The Neumann gap of a polyomino of 18 squares

· · A B · · ·
C D E F G · ·
H · · I J K ·
L M · N O P Q
· R · · · · ·

With ∂ψ/∂n = 0 on the boundary of these 18 unit squares, the continuum −∇² has λ₁ = 0. Bound λ₂. How good are the upper bounds from its area and moments?

Bounds are rounded outwards (lower ones down, upper ones up). Widths and ratios come from the printed bounds.

Let m be the mean of ψ on a square. Over adjacent pairs, Σ(m − m′)² ≤ ∫|∇ψ|², and the variance within the squares is at most ∫|∇ψ|²/π². Adding the variances between and within them gives 1/λ₂ ≤ 1/a + 1/π², where a is the gap of the squares' graph Laplacian.

Dropping AE, IJ, NO and OP leaves a tree. Join every pair of squares by its path. By Cauchy–Schwarz, 18/a is at most the largest total length of the paths through one link.

link | smaller side | sizes | each side's summed distances to it | total length
EF | CDEHLMR | 7, 11 | 21, 24 | 7×11 + 11×21 + 7×24 = 476
DE | CDHLMR | 6, 12 | 15, 35 | 6×12 + 12×15 + 6×35 = 462
CD | CHLMR | 5, 13 | 10, 47 | 5×13 + 13×10 + 5×47 = 430
FG | GJKOPQ | 6, 12 | 12, 34 | 6×12 + 12×12 + 6×34 = 420
GJ | JKOPQ | 5, 13 | 7, 46 | 5×13 + 13×7 + 5×46 = 386
CH | HLMR | 4, 14 | 6, 60 | 4×14 + 14×6 + 4×60 = 380
HL | LMR | 3, 15 | 3, 74 | 3×15 + 15×3 + 3×74 = 312
JK | KPQ | 3, 15 | 3, 60 | 3×15 + 15×3 + 3×60 = 270
LM | MR | 2, 16 | 1, 89 | 2×16 + 16×1 + 2×89 = 226
KP | PQ | 2, 16 | 1, 75 | 2×16 + 16×1 + 2×75 = 198
BF | AB | 2, 16 | 1, 49 | 2×16 + 16×1 + 2×49 = 146
FI | IN | 2, 16 | 1, 49 | 2×16 + 16×1 + 2×49 = 146
MR | R | 1, 17 | 0, 105 | 17 + 105 = 122
PQ | Q | 1, 17 | 0, 91 | 17 + 91 = 108
AB | A | 1, 17 | 0, 65 | 17 + 65 = 82
IN | N | 1, 17 | 0, 65 | 17 + 65 = 82
JO | O | 1, 17 | 0, 65 | 17 + 65 = 82

So a ≥ 9/238 and λ₂ ≥ 0.0376. The full Laplacian has the diagonal (2, 2, 2, 2, 3, 4, 2, 2, 3, 4, 2, 2, 2, 2, 3, 3, 1, 1). With 0.0626 taken off it, the pivots are 1.94, 1.42, 1.94, 1.42, 1.53, 2.02, 1.44, 1.08, 2.23, 2.40, 1.52, 0.965, 0.901, 1.23, 0.849, −0.421, 3.31, 0.00013. Only P's is negative, so a > 0.0626 and λ₂ ≥ 0.0622. From above, try a bilinear ψ with these corner values:

  ·   ·  −2  −3  −4   ·   ·   ·
 11   8   1  −3  −6  −8   ·   ·
 14  11   2  −5  −8 −10 −11   ·
 18  19  22  −9 −10 −11 −12 −13
 20  22  22 −10 −11 −11 −12 −13
  ·  23  23   ·   ·   ·   ·   ·

Summed from A to R, ∫|∇ψ|² = (60 + 34 + 108 + 412 + 192 + 78 + 48 + 238 + 82 + 28 + 12 + 52 + 36 + 12 + 4 + 6 + 6 + 6)/6 = 707/3, ∫ψ² = (138 + 592 + 4410 + 1294 + 150 + 1128 + 2328 + 8764 + 2344 + 3436 + 4362 + 14068 + 16272 + 3606 + 4162 + 4764 + 5628 + 18228)/36 = 47837/18 and ∫ψ = 3/2. Without its mean, ψ gives λ₂ ≤ 0.0887. On triangles of diameter h, Crouzeix–Raviart elements with Liu's correction, and conforming linear ones, give these lower and upper bounds:

h | edges | lower | upper | width/upper | time
1 | 123 | 0.0693 | 0.0889 | 22% | 10 ms
1/2 | 462 | 0.0741 | 0.0819 | 9.5% | 20 ms
1/4 | 1788 | 0.0762 | 0.0793 | 3.9% | 40 ms
1/8 | 7032 | 0.0771 | 0.0784 | 1.7% | 0.3 s (also bounding λ₃ to λ₆)

From the picture's lower left corner, the centroid is (28/9, 23/9), the variances of x and y are 269/81 and 110/81, and their covariance is −65/324. So x, less its mean, gives λ₂ ≤ 0.302, which is 3.9 times the table's 0.0784. The disc of equal area (Szegő–Weinberger) gives 1.8412²π/18 ≤ 0.592, or 7.6 times.